A particle in a floor plan of eleven rectangles

· A · · · ·
· B C D E F
G H I · · ·
· J K · · ·

The columns are 4, 3, 2, 3, 1 and 1 wide, and the rows, from the top, 1, 2, 2 and 2 high. Bound the lowest eigenvalue λ of the continuum −∇² in the lettered region, with ψ = 0 on its walls. Which shared edges matter most to the lower bound?

Bounds are rounded outwards (lower ones down, upper ones up). Gaps and losses come from the printed bounds.

Enlarging the region lowers λ, so the enclosing 14×7 box gives λ ≥ π²(1/196 + 1/49) ≥ 0.2517. Rounding it into a disc of the same area 51 also lowers it (Faber–Krahn), so λ ≥ 2.4048²π/51 ≥ 0.3562. Along a wall-to-wall chord of length ℓ, the kinetic energy is at least π²/ℓ² per unit probability. Summed over the axis-parallel chords through a point, 1/ℓ² is 1/100 + 1/49 = 149/4900 in B; 1/81 + 1/49 = 130/3969 in H; 1/100 + 1/36 = 17/450 in C; 1/81 + 1/36 = 13/324 in I; 1/49 + 1/25 = 74/1225 in J; 1/36 + 1/25 = 61/900 in K; and no less in A, D, E, F and G. So λ ≥ 149π²/4900 ≥ 0.3001.

The inscribed 5×6 rectangle BCHIJK gives λ ≤ 61π²/900 ≤ 0.6690. A better trial state mixes the normalized ground states of four rectangles, each extended by zero: u₁ on BCHIJK (5×6, level 0.6690), u₂ on ABHJ (3×7, level 1.299), u₃ on BCDEF (10×2, level 2.567) and u₄ on GHI (9×2, level 2.590). Where they overlap, (∫uᵢuⱼ, ∫∇uᵢ·∇uⱼ) is (0.706, 0.422) for u₁u₂; (0.214, 0.0802) for u₁u₃; (0.484, 0.192) for u₁u₄; (0.161, 0.0486) for u₂u₃; (0.438, 0.142) for u₂u₄. These are rounded to the safe side, and ψ = 20u₁ + 2u₂ + u₃ + u₄ has ∫ψ² ≥ 492.796 and ∫|∇ψ|² ≤ 323.3634, so λ ≤ 0.6562.

Hersch's method gives each shared edge its own number p, and adds p∫ψ² over that edge to the energy on one side and −p∫ψ² on the other, which changes nothing in total. Each rectangle then separates into intervals with these Robin coefficients at their ends (∞ at walls), and λ is at least the lowest rectangle's level. The table gives each interval's two coefficients and its ground state, with rounded constants and coordinates measured within the rectangle, and adds up the exact levels, each rounded down.

rectangle | x ends: ground state | y ends: ground state | level ≥
A | (∞, ∞): sin(πx/3) | (−1.17, ∞): sinh(0.726(1−y)) | 1.096 − 0.528 = 0.568
B | (∞, 0.35): sin(0.682x) | (−0.25, 1.17): sin(0.320(2−y) + 0.27) | 0.464 + 0.102 = 0.566
C | (−0.35, 1.37): sin(0.135(2−x) + 0.098) | (−0.06, ∞): sin(0.745(2−y)) | 0.018 + 0.555 = 0.573
D | (−1.37, 1.39): sinh(1.37(3−x) + 2.5) | (∞, ∞): sin(πy/2) | −1.877 + 2.467 = 0.590
E | (−1.39, 1.56): sinh(1.38(1−x) + 1.4) | (∞, ∞): sin(πy/2) | −1.903 + 2.467 = 0.564
F | (−1.56, ∞): sinh(1.37(1−x)) | (∞, ∞): sin(πy/2) | −1.881 + 2.467 = 0.586
G | (∞, −1.38): sinh(1.38x) | (∞, ∞): sin(πy/2) | −1.905 + 2.467 = 0.562
H | (1.38, 0.19): sin(0.520x + 0.36) | (0.41, 0.25): cos(0.541y − 0.65) | 0.270 + 0.292 = 0.562
I | (−0.19, ∞): sin(0.641(2−x)) | (0.3, 0.06): cos(0.398y − 0.65) | 0.411 + 0.158 = 0.569
J | (∞, 0.29): sin(0.661x) | (∞, −0.41): sin(0.361y) | 0.437 + 0.130 = 0.567
K | (−0.29, ∞): sin(0.538(2−x)) | (∞, −0.3): sin(0.526y) | 0.289 + 0.277 = 0.566

Hence λ ≥ 0.562, set by G and H. Subdividing tightens this. Each row below uses the optimal p on its grid for the lower bound, and Rayleigh–Ritz with piecewise biquadratic functions for the upper one. Graded parts grow as 1:3:5:… from both ends.

parts per side | numbers p | functions | lower | upper | gap/upper | time
1 | 12 | 25 | 0.566 | 0.609 | 7.1% | 9 ms
2 equal | 68 | 137 | 0.573 | 0.600 | 4.5% | 20 ms
4 equal | 312 | 625 | 0.583 | 0.597 | 2.3% | 40 ms
8 equal | 1328 | 2657 | 0.5891 | 0.5952 | 1.0% | 0.1 s
8 graded | 1328 | 2657 | 0.5919 | 0.5946 | 0.45% | 0.1 s
16 graded | 5472 | 10945 | 0.59366 | 0.59443 | 0.13% | 0.7 s

The certificate's 0.562 closes 86% of the gap between Faber–Krahn's 0.3562 and the upper bound 0.59443.

The undivided rectangles give 0.5664 with optimal p. Here one edge at a time is held at p = 0, a plain Neumann cut, and the others are re-optimized.

edge | size of its best p | λ ≥ | loss
G–H | 1.38 | 0.4624 | 0.1040
H–J | 0.41 | 0.4849 | 0.0815
A–B | 1.17 | 0.4956 | 0.0708
B–H | 0.25 | 0.5125 | 0.0539
B–C | 0.36 | 0.5355 | 0.0309
C–D | 1.38 | 0.5426 | 0.0238
H–I | 0.20 | 0.5448 | 0.0216
I–K | 0.31 | 0.5547 | 0.0117
J–K | 0.28 | 0.5567 | 0.0097
C–I | 0.06 | 0.5656 | 0.0008
D–E | 1.39 | 0.5664 | <0.0001
E–F | 1.57 | 0.5664 | <0.0001

The largest p, 1.57 at E–F, isn't the most needed: its two rectangles hold <0.1% of the best trial state, and those of G–H hold 42%.